Raising a lower bound with batches of operators: 6 electrons in 6 orbitals of the benzenium ion with its C6–H12 and C6–H13 bonds stretched to 1.95 Å

The benzenium ion (C₆H₇⁺, SMILES C1=C[CH+]C=CC1, with its heavy atoms numbered from the left), with its C6–H12 and C6–H13 bonds stretched from 1.10 to 1.95 Å. Bond lengths in Å: C1–C2 1.37; C2–C3 1.40. We keep 6 electrons in 6 localized RHF/6-31G orbitals, and freeze the other 36. Filled in the mean field: 1 = σ(C6–H12), 2 = σ(C6–H13), 3 = π(C1–C2–C3). Empty: 4 = π*(C1–C2), 5 = σ*(C6–H12), 6 = σ*(C6–H13).

Let a_p and b_p remove an up and a down electron from orbital p, and E_pq = a_p†a_q + b_p†b_q. Then H = Σ h_pq E_pq + ½ Σ (pq|rs) (E_pq E_rs − δ_qr E_ps) is defined by these rounded integrals, with h_pq = h_qp and (pq|rs) = (qp|rs) = (rs|pq). Any others are set to zero. That can drop small repulsion integrals, apart from their mean field, which we add to h. With that and the rounding, this H is only a model of the active space. Energies are in millihartree.
h11 = −2077, h22 = −2077, h33 = −1790, h44 = −1597, h55 = −1788, h66 = −1788, h12 = −37, h13 = −66, h14 = 26, h15 = −241, h16 = −39, h23 = 66, h24 = −26, h25 = −39, h26 = −241, h34 = −107, h35 = −6, h36 = 6, h45 = 29, h46 = −29, h56 = −44
(11|11) = 444, (11|22) = 307, (11|33) = 197, (11|44) = 250, (11|55) = 456, (11|66) = 297, (22|22) = 444, (22|33) = 197, (22|44) = 250, (22|55) = 297, (22|66) = 456, (33|33) = 402, (33|44) = 394, (33|55) = 183, (33|66) = 183, (44|44) = 471, (44|55) = 232, (44|66) = 232, (55|55) = 520, (55|66) = 291, (66|66) = 520
(12|12) = 18, (14|14) = 19, (15|15) = 152, (16|16) = 12, (24|24) = 19, (25|25) = 12, (26|26) = 152, (34|34) = 99, (45|45) = 10, (46|46) = 10, (56|56) = 12
(11|12) = 21, (11|14) = −42, (11|15) = 17, (11|16) = 17, (11|23) = −10, (11|24) = 13, (11|25) = 11, (11|26) = 84, (11|34) = 34, (11|35) = 16, (11|45) = −19, (11|46) = 20, (11|56) = 12, (22|12) = 21, (22|13) = 10, (22|14) = −13, (22|15) = 84, (22|16) = 11, (22|24) = 42, (22|25) = 17, (22|26) = 17, (22|34) = 34, (22|36) = −16, (22|45) = −20, (22|46) = 19, (22|56) = 12, (33|12) = −16, (33|13) = 12, (33|14) = 29, (33|15) = 35, (33|23) = −12, (33|24) = −29, (33|26) = 35, (33|34) = −29, (33|35) = −15, (33|36) = 15, (44|12) = −16, (44|13) = 29, (44|14) = 37, (44|15) = 54, (44|23) = −29, (44|24) = −37, (44|26) = 54, (44|34) = 44, (55|12) = 23, (55|14) = −47, (55|15) = −34, (55|16) = 19, (55|24) = 16, (55|26) = 85, (55|34) = 29, (55|35) = 21, (55|45) = −13, (55|46) = 21, (55|56) = 11, (66|12) = 23, (66|14) = −16, (66|15) = 85, (66|24) = 47, (66|25) = 19, (66|26) = −34, (66|34) = 29, (66|36) = −21, (66|45) = −21, (66|46) = 13, (66|56) = 11
(12|16) = 13, (12|25) = 13, (12|56) = 12, (13|15) = 11, (13|34) = 17, (14|24) = −12, (14|26) = −11, (14|34) = 11, (15|24) = 11, (15|25) = 11, (15|26) = 48, (15|45) = −30, (15|46) = 14, (15|56) = 12, (16|25) = 11, (16|26) = 11, (16|56) = 12, (23|26) = −11, (23|34) = −17, (24|34) = −11, (25|56) = 12, (26|45) = −14, (26|46) = 30, (26|56) = 12, (34|35) = 10, (34|36) = −10

E₀ is the lowest energy of this finite-basis H for 6 electrons with total spin 0. ⟨H⟩ is linear in the moments γ_pq = ⟨E_pq⟩ and Γ(pq|rs) = ⟨E_pq E_rs⟩ − δ_qr γ_ps, the spin-free one- and two-electron reduced density matrices (RDMs). As H is real, we can take the state to be real, with γ_pq = γ_qp and Γ(pq|rs) = Γ(rs|pq) = Γ(qp|sr). Minimizing ⟨H⟩ over all values of the moments that meet a chosen set of necessary conditions is a semidefinite program, and gives a lower bound (the variational 2-RDM method, or bootstrap).

Our operators are the excitations E_pq, the triplet excitations M_pq = √6 b_p†a_q, the singlet pairs S_pq = b_q a_p + b_p a_q, the triplet pairs T_pq = √6 a_q a_p, the hole pairs S† and T†, and c_p = √2 a_p and c†. The square roots only clear fractions. Averaging a state over all directions of its spin leaves γ and Γ unchanged, so we always do so, for trial states too. Then γ and Γ determine the averages of our operators' products.

The N-representability conditions that we impose are:
- Sum rules, two for the number of electrons and one for the total spin: Σ γ_pp = 6, Σ_r Γ(pq|rr) = 5γ_pq and Σ_r Γ(pr|rq) = −γ_pq.
- Box bounds: 0 ≤ γ_pp ≤ 2, 0 ≤ Γ(pp|qq) ≤ 4, and any other γ is within ±1 and Γ within ±2.
- ⟨A†A⟩ ≥ 0 for each single operator A above.
- The square O†O has ⟨O†O⟩ ≥ 0 for every real combination O of the operators in a chosen basis, so that their moment matrix ⟨A†B⟩ is positive semidefinite. It has a block for each type of operator, and the constant 1 counts as type E. Complete blocks give the P (S, T), Q (S†, T†) and G (E, M) conditions.

This H is small enough to diagonalize, so we do that first. To make a trial state, we take the main kets of the exact lowest state, and optimize and round their amplitudes. This trial state, which we don't normalize, gives an upper bound. In its kets, pq creates the singlet pair a_p†b_q† + a_q†b_p†, and pp creates a_p†b_p†.
ψ = 100|11 22 33⟩ − 25|11 33 66⟩ − 25|22 33 55⟩ − 13|11 22 44⟩ + 7|33 55 66⟩ + 5|12 33 56⟩ + 3|11 22 34⟩ − 3|11 26 33⟩ + 3|11 44 66⟩ − 3|15 22 33⟩ + 3|22 44 55⟩ − 2|11 22 45⟩ + 2|11 22 46⟩ + 2|11 24 33⟩ − 2|14 22 33⟩ − |11 23 44⟩ + |11 23 66⟩ − |11 24 66⟩ − |11 33 44⟩ + |11 33 46⟩ − |11 34 66⟩ − |12 33 44⟩ − |12 44 56⟩ + |13 22 44⟩ − |13 22 55⟩ + |14 22 55⟩ + |14 26 33⟩ − |15 24 33⟩ + |15 33 66⟩ − |22 33 44⟩ − |22 33 45⟩ − |22 34 55⟩ + |26 33 55⟩ − |44 55 66⟩
Its energy is U ≈ −7928.268, and its correlation energy, counted from its first ket, is 98. The orbitals hold 1.87, 1.87, 1.96, 0.04, 0.13 and 0.13 electrons. By the gap we mean U minus the lower bound, and by a gain or loss a rise or fall of the lower bound. We also solve with complete blocks beforehand, and use that bound and E₀ to judge our progress and decide when to stop.

We start from 36 operators, and add 44 by a quick search that, after each solve, takes the candidate with the highest estimated gain per operator. That gives this basis:
Complete blocks: S, T
Block E: E11, E14, E15, E22, E24, E26, E33, E44, E51, E62
Block M: M13, M23, M53, M63
Block S†: all but S45† and S46†
Block T†: all but T35†, T36†, T45† and T46†
The bound is then −7986.2.

For a large molecule, one solve for each operator is too slow, so here we add batches of up to 6. A candidate is an operator or small group that would give its block a negative eigenvalue at the minimizer, and its square is that of the lowest eigenvector. In each round we shortlist up to 80 candidates, by cheap estimates that use ψ. Choices are made before rounding, and ties or very near ties are broken arbitrarily. Gains, losses and computed bounds follow from the rounded gaps, so a very small gain or loss shows as zero. Moments, matrix entries, weights and other diagnostics are each rounded from unrounded values, so they can disagree in the last digits, or show as zero when small. Numbers are computed in floating point unless they are called proved. Proved bounds are rounded outwards, and the windows between them come from the printed numbers, as do percentages. By the minimizer we mean the optimal moments, taken near their analytic centre if they aren't unique.

If a square averages to −v at the minimizer, forcing it up to zero should raise the bound by about kv²/2, where k is its stiffness. A new operator often gains more than that, since it allows other squares too. One extra solve gives the stiffness of every square: 1/k = gᵀ(∇²Φ)⁻¹g, where g is the gradient of that average with respect to the independent moments, and Φ = −μ Σ log det is the interior-point solver's barrier, summed over the blocks and scalar inequalities, at the central path's point with μ = gap/200.

Candidates can overlap, if they push the minimizer the same way. With C_ij = g_iᵀ(∇²Φ)⁻¹g_j, the overlap of two is C_ij/√(C_ii C_jj), and a batch's joint estimate is the maximum of w·v − wᵀCw/2 over weights w ≥ 0. We fill batches in several ways: by violation per operator, by estimate per operator, by whatever adds most to the joint estimate per operator, and by estimate within each of the two most promising blocks, if that gives a full batch that is new. To offset the factors √6, we divide the violations in blocks M, T and T† by 3 before comparing them. We then solve again for each batch and keep the best. The gains of single candidates and pairs are shown only for comparison, and the pairs are mostly those with the lowest and highest overlaps.

The dual solution is a certificate: it writes ⟨H⟩ as the bound plus nonnegative terms, such as weighted squares. A term's slack is its value in ψ, so the slacks add up to the gap and show where the bound, or ψ, falls short. In a tight certificate, an operator's square can therefore have a large weight only if the operator nearly annihilates ψ. A certificate's split into squares isn't unique, so squares that we quote in different places can come from different splits.

Round 1. The gap is 57.9.
Terms with most slack, taking at most one from each block: the square of E15 + E26 − 0.74 E33 + 0.54 E51 + … with weight 27 has 8; the square of T56 + 0.7 T16 − 0.7 T25 − 0.63 T45 + … with weight 9.2 has 7; the square of S44 − 0.89 S15 − 0.89 S26 + 0.71 S45 + … with weight 19 has 6.
The off-diagonal moments that lower the minimizer's energy most, relative to ψ, are Γ(15|66) = −0.15 (0.00 in ψ; coefficient 170 in ⟨H⟩, counting every term with this moment), Γ(26|55) = −0.15 (0.00 in ψ; coefficient 170 in ⟨H⟩), Γ(15|26) = −0.25 (−0.10 in ψ; coefficient 96 in ⟨H⟩) and Γ(11|34) = −0.10 (0.10 in ψ; coefficient 68 in ⟨H⟩).
The candidates in any of the batches:
add | lowest eigenvector of the enlarged matrix | eigenvalue −v | eigenvector's square in ψ | k | kv²/2 | gain
1 | 0.5 E33 + 0.5 E44 + 0.2 E14 − 0.6 + … | −0.10 | 0.022 | 3100 | 16 | 14.6
E34 | 0.5 E34 + 0.5 E15 + 0.5 E26 − 0.2 E33 + … | −0.16 | 0.043 | 36 | 0.5 | 1.3
E41 | 0.7 E26 + 0.4 E22 + 0.4 E24 − 0.2 E41 + … | −0.054 | 0.16 | 270 | 0.4 | 1.6
E42 | 0.7 E15 + 0.4 E11 − 0.4 E14 + 0.2 E42 + … | −0.054 | 0.16 | 270 | 0.4 | 1.6
E54 | 0.7 E54 − 0.4 E26 − 0.4 E15 − 0.2 E62 + … | −0.13 | 0.070 | 110 | 0.9 | 2.8
E55 | 0.5 E55 − 0.5 E44 − 0.4 E33 + 0.4 E11 + … | −0.25 | 0.025 | 120 | 3.8 | 8.4
E56 | 0.5 E33 + 0.5 E14 − 0.4 E56 + 0.4 E44 + … | −0.12 | 0.080 | 130 | 0.9 | 1.9
E64 | 0.7 E64 + 0.4 E15 + 0.4 E26 + 0.2 E51 + … | −0.13 | 0.070 | 110 | 0.9 | 2.8
E66 | 0.5 E66 − 0.5 E44 − 0.4 E33 + 0.4 E22 + … | −0.25 | 0.025 | 120 | 3.8 | 8.4
S45† | 0.6 S33† + 0.6 S11† + 0.3 S45† + 0.2 S55† + … | −0.17 | 0.14 | 71 | 1.0 | 3.0
S46† | 0.6 S33† + 0.6 S22† − 0.3 S46† + 0.2 S66† + … | −0.17 | 0.14 | 71 | 1.0 | 3.0
Some pairs of them:
one | other | overlap | gain from both
1 | E55 | 0.58 | 15.5
1 | E66 | 0.58 | 15.5
E41 | E66 | −0.41 | 11.2
E56 | E66 | 0.13 | 10.2
The batches:
filled by | candidates | sum of estimates | joint estimate | gain
most violated | E55; E66; S45†; S46†; E34; E54 | 11.0 | 13 | 22.3
highest estimates | 1; E55; E66; S45†; S46†; E54 | 26.5 | 18 | 22.3
best joint estimate | 1; E41; E42; E54; E64; S45† | 19.6 | 21 | 24.9
block E only | 1; E55; E66; E54; E64; E56 | 26.3 | 16 | 23.5
We keep the constant, E41, E42, E54, E64 and S45†.

Round 2. The gap is 33.0.
Slack in each block or other part of the certificate, leaving out any that rounds to zero: E 6.4, S 9.6, S† 8.8, T 3.8, T† 4.4.
Terms with most slack: the square of E15 + 0.98 E26 − 0.62 E33 + 1.17 + … with weight 49 has 4.0; the square of S56 − 0.78 S44 + 0.71 S16 + 0.61 S25 + … with weight 13 has 3.4; the square of S12† + 0.7 S16† + 0.56 S11† + 0.5 S26† + … with weight 15 has 2.1.
Off the diagonal, the energy is lowered most by Γ(15|26) = −0.23 (−0.10 in ψ; coefficient 96 in ⟨H⟩), Γ(34|34) = −0.36 (−0.25 in ψ; coefficient 99 in ⟨H⟩), Γ(15|15) = −0.50 (−0.47 in ψ; coefficient 152 in ⟨H⟩) and Γ(16|25) = −0.29 (−0.09 in ψ; coefficient 22 in ⟨H⟩).
The candidates in any of the batches:
add | eigenvector | −v | in ψ | k | kv²/2 | gain
E16 | 0.7 E16 − 0.4 E26 + 0.4 E54 + 0.3 E22 + … | −0.058 | 0.046 | 120 | 0.2 | 0.6
E16, E32 | 0.6 E16 − 0.6 E32 + 0.3 E15 − 0.2 E33 + … | −0.18 | 0.036 | 2.2 | <0.1 | 0.8
E25 | 0.7 E25 − 0.4 E15 − 0.3 E64 − 0.3 E33 + … | −0.049 | 0.041 | 150 | 0.2 | 0.6
E31 | 0.7 E31 + 0.7 E26 + 0.2 E22 + 0.1 E62 + … | −0.16 | 0.034 | 2.4 | <0.1 | 0.3
E36 | 0.7 E15 + 0.6 E36 − 0.3 E26 + 0.2 E51 + … | −0.10 | 0.021 | 20 | 0.1 | 0.0
E45 | 0.8 E26 − 0.4 E45 + 0.2 E62 − 0.2 E15 + … | −0.037 | 0.043 | 260 | 0.2 | 0.6
E46 | 0.8 E15 + 0.4 E46 + 0.2 E44 + 0.2 E51 + … | −0.034 | 0.046 | 290 | 0.2 | 0.6
E55 | 0.5 E11 + 0.4 E55 − 0.4 E14 − 0.3 E54 + … | −0.036 | 0.027 | 790 | 0.5 | 2.1
E66 | 0.5 E22 + 0.4 E66 + 0.4 E24 + 0.3 E64 + … | −0.036 | 0.026 | 720 | 0.5 | 2.1
M15, M26, M51, M62 | 0.7 M15 + 0.6 M26 − 0.3 M51 − 0.3 M62 + … | −0.35 | 0.071 | 12 | 0.7 | 1.2
S46† | 0.8 S33† + 0.3 S22† + 0.2 S12† − 0.2 S46† + … | −0.11 | 0.075 | 130 | 0.8 | 1.9
T36† | 0.7 T36† + 0.6 T12† − 0.3 T23† + 0.2 T25† + … | −0.33 | 0.087 | 0.72 | <0.1 | 0.6
Some pairs of them:
one | other | overlap | gain from both
E16 | E25 | −0.27 | 1.8
E16, E32 | T36† | 0.93 | 1.2
E25 | S46† | −0.11 | 2.6
E31 | T36† | 0.99 | 0.9
The batches:
filled by | candidates | sum of estimates | joint estimate | gain
most violated | E31; S46†; T36†; E36; E16, E32 | 0.9 | 0.9 | 4.0
highest estimates | S46†; E55; E66; E16; E25; E45 | 2.4 | 2.0 | 6.3
best joint estimate | S46†; E55; M15, M26, M51, M62 | 2.0 | 2.4 | 5.9
block E only | E55; E66; E16; E25; E45; E46 | 1.8 | 1.1 | 5.7
We keep E16, E25, E45, E55, E66 and S46†. The sum E11 + E55 counts the electrons in σ(C6–H12) and σ*(C6–H12) together, and that number fluctuates much less than its parts: its variance is 0.0029 in ψ, against 0.23 for E55 alone. The new certificate has E55 in the square of E55 + 0.91 E11 + 0.52 E66 − 2.9 + …, with weight 79.

Round 3. The gap is 26.72.
The candidates in any of the batches:
add | eigenvector | −v | in ψ | k | kv²/2 | gain
E12 | 0.5 E54 + 0.4 E12 + 0.3 E16 − 0.3 E33 + … | −0.023 | 0.042 | 660 | 0.17 | 0.75
E31 | 0.8 E31 − 0.4 E25 + 0.2 E24 − 0.2 E66 + … | −0.053 | 0.068 | 4.2 | 0.01 | 0.36
E32 | 0.7 E32 + 0.6 E15 − 0.2 E25 + 0.2 E14 + … | −0.053 | 0.053 | 2.7 | <0.01 | 0.19
E35 | 0.6 E35 − 0.5 E25 + 0.4 E45 − 0.3 E26 + … | −0.079 | 0.027 | 79 | 0.25 | 0.70
E36 | 0.7 E36 + 0.6 E15 + 0.4 E16 − 0.2 E26 + … | −0.084 | 0.0091 | 46 | 0.16 | 0.39
E46 | 0.8 E15 + 0.4 E46 + 0.2 E51 + 0.1 E54 + … | −0.037 | 0.032 | 490 | 0.34 | 1.21
E52 | 0.6 E16 − 0.4 E26 + 0.3 E15 + 0.2 E52 + … | −0.027 | 0.039 | 530 | 0.19 | 0.71
E61 | 0.8 E25 − 0.3 E33 − 0.3 E15 + 0.2 E61 + … | −0.036 | 0.047 | 290 | 0.19 | 0.86
M11, M22 | 0.7 M11 + 0.7 M22 − 0.04 M23 + … | −0.066 | 0.013 | 92 | 0.20 | 0.30
M15, M26, M51, M62 | 0.7 M15 + 0.7 M26 − 0.3 M51 − 0.3 M62 + … | −0.44 | 0.064 | 18 | 1.7 | 1.72
T35† | 0.7 T35† + 0.4 T23† − 0.3 T16† − 0.3 T12† + … | −0.14 | 0.12 | 2.1 | 0.02 | 0.60
Some pairs of them:
one | other | overlap | gain from both
E12 | M11, M22 | −0.20 | 1.19
E31 | E32 | 0.99 | 0.65
E31 | T35† | 0.93 | 0.94
E32 | E36 | −0.10 | 0.79
The batches:
filled by | candidates | sum of estimates | joint estimate | gain
most violated | E36; E35; E32; E31; T35†; E46 | 0.78 | 0.78 | 4.56
highest estimates | M15, M26, M51, M62; E46; E35 | 2.29 | 2.5 | 3.64
best joint estimate | M15, M26, M51, M62; E35; E46 | 2.29 | 2.5 | 3.64
block M only | M15, M26, M51, M62; M11, M22 | 1.90 | 1.8 | 1.95
block E only | E46; E35; E52; E61; E12; E36 | 1.30 | 1.1 | 5.34
We keep E12, E35, E36, E46, E52 and E61.

Round 4. The gap is 21.38.
Off the diagonal, the energy is lowered most by Γ(26|26) = −0.52 (−0.47 in ψ; coefficient 152 in ⟨H⟩), Γ(15|15) = −0.52 (−0.47 in ψ; coefficient 152 in ⟨H⟩), Γ(34|34) = −0.33 (−0.25 in ψ; coefficient 99 in ⟨H⟩) and Γ(16|25) = −0.27 (−0.09 in ψ; coefficient 22 in ⟨H⟩).
The candidates in any of the batches:
add | eigenvector | −v | in ψ | k | kv²/2 | gain
E13 | 0.6 E24 + 0.5 E13 − 0.4 E64 − 0.2 E54 + … | −0.033 | 0.052 | 69 | 0.04 | 0.10
E21 | 0.5 E64 + 0.5 E54 + 0.4 E26 − 0.3 E21 + … | −0.0077 | 0.038 | 1100 | 0.03 | 0.22
E23 | 0.6 E14 + 0.5 E23 − 0.4 E54 − 0.3 E15 + … | −0.039 | 0.052 | 44 | 0.03 | 0.13
E31 | 0.8 E31 − 0.5 E26 − 0.2 E35 − 0.2 E45 + … | −0.046 | 0.044 | 2.2 | <0.01 | 0.16
E32 | 0.8 E32 + 0.4 E16 − 0.2 E46 − 0.1 E11 + … | −0.049 | 0.057 | 2.8 | <0.01 | 0.19
E34 | 0.6 E34 + 0.4 E26 + 0.3 E15 + 0.3 E25 + … | −0.062 | 0.038 | 52 | 0.10 | 0.29
E56 | 0.7 E56 + 0.4 E12 + 0.3 E16 − 0.3 E44 + … | −0.023 | 0.048 | 350 | 0.09 | 0.44
E65 | 0.6 E65 + 0.4 E25 − 0.3 E44 + 0.3 E64 + … | −0.014 | 0.066 | 360 | 0.04 | 0.21
M15, M26, M51, M62 | 0.7 M26 + 0.7 M15 − 0.3 M62 − 0.2 M51 + … | −0.39 | 0.050 | 22 | 1.7 | 1.56
M33 | M33 − 0.2 M23 + 0.2 M13 + … | −0.020 | 0.022 | 230 | 0.05 | 0.13
M44 | M44 + … | −0.00042 | 0.018 | 380 | <0.01 | 0.01
Some pairs of them:
one | other | overlap | gain from both
E21 | E23 | 0.19 | 0.32
E23 | E32 | 0.41 | 0.28
E31 | E32 | 0.93 | 0.46
E56 | M15, M26, M51, M62 | −0.21 | 2.54
The batches:
filled by | candidates | sum of estimates | joint estimate | gain
most violated | E34; E32; E31; E23; E13; E56 | 0.26 | 0.23 | 1.40
highest estimates | M15, M26, M51, M62; E34; E56 | 1.89 | 2.0 | 2.74
best joint estimate | M15, M26, M51, M62; E56; E34 | 1.89 | 2.0 | 2.74
block M only | M15, M26, M51, M62; M33; M44 | 1.75 | 1.6 | 2.71
block E only | E34; E56; E13; E65; E23; E21 | 0.33 | 0.25 | 1.46
We keep E34, E56, M15, M26, M51 and M62. The new certificate has E56 in the square of E66 + 0.96 E55 + 0.93 E56 + 0.93 E12 − 3.53 + …, with weight 13, and its cross terms with E56 supply 22 of the coefficient 24 of Γ(12|65) in ⟨H⟩.

Round 5. The gap is 18.64.
Terms with most slack: the square of E15 + 0.95 E26 + 0.35 E51 − 0.59 + … with weight 69 has 2.4; the square of S44 − 0.3 S24 + 0.21 S14 + 0.18 S33 + … with weight 68 has 1.2; the square of S12† − 0.87 S33† + 0.59 S25† + 0.44 S16† + … with weight 13 has 1.1.
The candidates in any of the batches:
add | eigenvector | −v | in ψ | k | kv²/2 | gain
E21 | 0.4 E35 + 0.4 E21 − 0.3 E44 − 0.3 E33 + … | −0.018 | 0.027 | 340 | 0.06 | 0.51
E23 | 0.6 E23 − 0.6 E15 − 0.3 E51 + 0.2 E14 + … | −0.11 | 0.071 | 17 | 0.10 | 0.17
E31 | 0.7 E31 + 0.7 E25 − 0.1 E45 − 0.1 E35 + … | −0.20 | 0.027 | 3.4 | 0.07 | 0.36
E32 | 0.7 E32 − 0.7 E15 − 0.2 E51 + 0.09 E55 + … | −0.25 | 0.025 | 3.3 | 0.10 | 0.30
E43 | 0.8 E34 + 0.3 E14 − 0.2 E15 + 0.2 E43 + … | −0.035 | 0.031 | 260 | 0.16 | 0.42
E65 | 0.5 E25 + 0.4 E24 + 0.4 E65 + 0.3 E26 + … | −0.018 | 0.042 | 380 | 0.06 | 0.27
M22 | 0.8 M15 − 0.6 M22 − 0.2 M51 − 0.09 M23 + … | −0.047 | 0.019 | 220 | 0.24 | 0.48
M32 | 0.8 M15 − 0.6 M32 − 0.2 M51 − 0.07 M23 + … | −0.12 | 0.045 | 4.0 | 0.03 | 0.05
M33 | 0.8 M33 + 0.5 M15 + 0.2 M26 − 0.2 M51 + … | −0.026 | 0.016 | 180 | 0.06 | 0.14
M44 | 0.7 M44 + 0.5 M26 + 0.4 M15 − 0.2 M62 + … | −0.040 | 0.013 | 710 | 0.57 | 0.96
M45 | 0.8 M26 − 0.5 M15 − 0.2 M62 − 0.2 M45 + … | −0.014 | 0.024 | 190 | 0.02 | 0.06
M55 | 0.7 M26 − 0.6 M55 − 0.2 M15 − 0.2 M62 + … | −0.041 | 0.020 | 230 | 0.19 | 0.38
T35† | 0.7 T35† + 0.7 T12† − 0.1 T13† − 0.1 T14† + … | −0.39 | 0.070 | 0.84 | 0.06 | 0.20
Some pairs of them:
one | other | overlap | gain from both
E21 | E31 | 0.33 | 0.83
E31 | T35† | 0.99 | 0.53
E32 | T35† | 0.99 | 0.46
M44 | M45 | −0.16 | 1.09
The batches:
filled by | candidates | sum of estimates | joint estimate | gain
most violated | E32; E31; T35†; E23; M32; E43 | 0.52 | 0.27 | 1.68
highest estimates | M44; M22; M55; E43; E32; E23 | 1.36 | 1.1 | 2.54
best joint estimate | M44; M22; E43; M55; E32; E65 | 1.32 | 1.2 | 2.65
block M only | M44; M22; M55; M33; M32; M45 | 1.11 | 0.92 | 2.20
block E only | E43; E32; E23; E31; E65; E21 | 0.55 | 0.35 | 3.31
We keep E21, E23, E31, E32, E43 and E65. To see why E34 and E43 go together, note that E34|11 22 44⟩ = E43|11 22 33⟩. These kets have amplitudes −13 and 100 in ψ, so they cancel in E34 + 0.13 E43. Its square averages to 0.0061 in ψ, against 0.039 for E34 alone.

Round 6. The gap is 15.33.
Slack by part: single operators 0.1, E 7.9, M 0.3, S 2.9, S† 2.1, T 0.9, T† 1.1.
Off the diagonal, the energy is lowered most by Γ(34|34) = −0.31 (−0.25 in ψ; coefficient 99 in ⟨H⟩), Γ(26|26) = −0.50 (−0.47 in ψ; coefficient 152 in ⟨H⟩) and Γ(15|15) = −0.50 (−0.47 in ψ; coefficient 152 in ⟨H⟩).
The candidates in any of the batches:
add | eigenvector | −v | in ψ | k | kv²/2 | gain
E13 | 0.5 E24 + 0.3 E34 + 0.3 E13 − 0.3 E25 + … | −0.011 | 0.030 | 890 | 0.05 | 0.25
E53, E63 | 0.7 E34 − 0.4 E26 − 0.4 E15 − 0.2 E62 + … | −0.0083 | 0.013 | 4000 | 0.14 | 0.45
M11, M22 | 0.6 M22 + 0.6 M11 − 0.3 M26 − 0.3 M15 + … | −0.055 | 0.0076 | 160 | 0.24 | 0.24
M11, M66 | 0.6 M66 − 0.6 M11 + 0.5 M26 − 0.1 M15 + … | −0.054 | 0.027 | 130 | 0.19 | 0.41
M35 | 0.8 M26 − 0.4 M15 − 0.3 M35 − 0.2 M62 + … | −0.015 | 0.013 | 170 | 0.02 | 0.07
M44 | 0.7 M44 + 0.5 M15 + 0.4 M26 − 0.2 M51 + … | −0.034 | 0.012 | 810 | 0.47 | 0.70
M55 | 0.7 M15 + 0.5 M55 − 0.5 M26 − 0.2 M51 + … | −0.010 | 0.018 | 370 | 0.02 | 0.06
M66 | 0.6 M26 + 0.6 M66 − 0.5 M15 − 0.1 M62 + … | −0.016 | 0.020 | 330 | 0.04 | 0.11
T35† | 0.6 T34† + 0.4 T26† + 0.4 T15† + 0.4 T35† + … | −0.016 | 0.031 | 500 | 0.06 | 0.20
T36† | 0.6 T34† + 0.5 T15† + 0.5 T26† − 0.4 T36† + … | −0.015 | 0.030 | 570 | 0.06 | 0.20
Some pairs of them:
one | other | overlap | gain from both
M11, M22 | M66 | −0.20 | 0.61
M55 | M66 | 0.44 | 0.20
T35† | T36† | 0.30 | 0.34
The batches:
filled by | candidates | sum of estimates | joint estimate | gain
most violated | M44; E13; M11, M22; T35†; M66 | 0.86 | 0.79 | 1.37
highest estimates | M44; M11, M22; E53, E63; T36† | 0.91 | 0.81 | 1.41
best joint estimate | M44; M11, M66; E53, E63; E13 | 0.85 | 0.86 | 1.57
block M only | M44; M11, M22; M66; M55; M35 | 0.79 | 0.75 | 1.45
We keep E13, E53, E63, M11, M44 and M66.

Round 7. The gap is 13.76.
The candidates in any of the batches:
add | eigenvector | −v | in ψ | k | kv²/2 | gain
M14 | 0.8 M15 + 0.4 M26 + 0.2 M44 − 0.2 M14 + … | −0.0058 | 0.010 | 710 | 0.01 | 0.05
M21 | 0.6 M26 − 0.5 M11 + 0.4 M66 − 0.1 M21 + … | −0.0061 | 0.029 | 1000 | 0.02 | 0.07
M22 | 0.8 M22 + 0.4 M11 − 0.4 M15 − 0.2 M44 + … | −0.029 | 0.012 | 190 | 0.08 | 0.15
M24 | 0.7 M15 + 0.6 M26 + 0.3 M24 − 0.2 M51 + … | −0.0075 | 0.011 | 380 | 0.01 | 0.04
M33 | 0.7 M33 + 0.5 M44 + 0.4 M15 − 0.2 M66 + … | −0.017 | 0.012 | 300 | 0.04 | 0.23
M35 | 0.9 M26 − 0.3 M35 + 0.2 M44 − 0.2 M62 + … | −0.015 | 0.011 | 160 | 0.02 | 0.06
M54 | 0.7 M44 + 0.4 M26 − 0.3 M11 + 0.3 M54 + … | −0.0067 | 0.020 | 810 | 0.02 | 0.07
M55 | 0.7 M55 + 0.6 M66 − 0.2 M26 + 0.2 M15 + … | −0.037 | 0.0067 | 140 | 0.10 | 0.18
M61 | 0.8 M26 − 0.4 M15 + 0.2 M66 − 0.03 M61 + … | −0.0039 | 0.017 | 1400 | 0.01 | 0.05
M64 | 0.6 M44 − 0.5 M66 + 0.5 M11 − 0.4 M64 + … | −0.013 | 0.025 | 290 | 0.02 | 0.09
T35† | 0.7 T34† + 0.6 T26† + 0.3 T15† + 0.3 T35† + … | −0.0083 | 0.020 | 640 | 0.02 | 0.09
T36† | 0.7 T34† + 0.5 T15† + 0.4 T26† − 0.3 T36† + … | −0.010 | 0.024 | 550 | 0.03 | 0.10
Some pairs of them:
one | other | overlap | gain from both
M14 | M54 | 0.13 | 0.12
M21 | M61 | 0.42 | 0.12
M54 | M64 | −0.14 | 0.19
T35† | T36† | 0.41 | 0.17
The batches:
filled by | candidates | sum of estimates | joint estimate | gain
most violated | M55; M22; M33; M35; M64; T36† | 0.29 | 0.21 | 0.65
highest estimates | M55; M22; M33; T36†; M64; T35† | 0.29 | 0.21 | 0.67
best joint estimate | M55; M22; T36†; M24; M61; M14 | 0.24 | 0.23 | 0.66
block M only | M55; M22; M33; M64; M21; M54 | 0.28 | 0.21 | 0.83
We keep M21, M22, M33, M54, M55 and M64. The new certificate has M21 in the square of M11 − 0.98 M26 + 0.66 M22 + 0.18 M21 + …, with weight 10, and its cross terms with M21 supply 6.7 of the coefficient 22 of Γ(16|22) in ⟨H⟩.

With 42 operators added, the bound is −7941.20 and the gap is 12.93. We stop here, because little is left to gain in this way.

To judge what completing one block would gain, we can add up kv²/2 over the negative eigenvectors that it would have at the last minimizer:
block | lowest eigenvalue | Σ kv²/2 | gain
M | −0.066 | 0.39 | 1.65
T† | −0.0058 | 0.01 | 0.07
Completing every block, which gives all of P, Q and G, would leave a gap of 11.26. Adding the T1 and T2 conditions as well, ⟨O†O + OO†⟩ ≥ 0 for every cubic O, would leave 2.256.

The sum-of-squares certificate for the conditions that we chose, rounded to rational numbers and verified in exact arithmetic, proves E₀ ≥ −7941.20. These are some of its main squares:
weight | operator | slack
189 | E55 + 0.91 E11 + 0.53 E66 − 2.99 + … | 1.1
156 | E26 − 0.41 E66 − 0.34 E22 + 0.98 + … | 1.5
127 | E15 + 0.53 E66 + 0.48 E22 − 0.9 + … | 1.2
77 | S44 + 0.17 S33 + 0.16 S45 − 0.15 S46 + … | 0.7
73 | E66 + 0.94 E22 + 0.4 E24 − 1.94 + … | 0.7
18 | M26 − 0.48 M11 + 0.44 M44 − 0.36 M55 + … | 0.5
The sum E11 + E55 counts the electrons in σ(C6–H12) and σ*(C6–H12) together, and that number fluctuates much less than its parts: its variance is 0.0029 in ψ, against 0.23 for E11 alone.
The sum E22 + E66 counts the electrons in σ(C6–H13) and σ*(C6–H13) together, and that number fluctuates much less than its parts: its variance is 0.0029 in ψ, against 0.23 for E66 alone.
Note that S44|11 22 44⟩ = S33|11 22 33⟩. These kets have amplitudes −13 and 100 in ψ, so they cancel in S44 + 0.13 S33. Its square averages to 0.0034 in ψ, against 0.068 for S44 alone.

With the trial state, we have proved −7941.20 ≤ E₀ ≤ −7928.26, a window of 12.94, or 13% of ψ's correlation energy. Our earlier diagonalization gave E₀ ≈ −7930.18, so the lower bound is off by 11.02 and the upper by 1.92.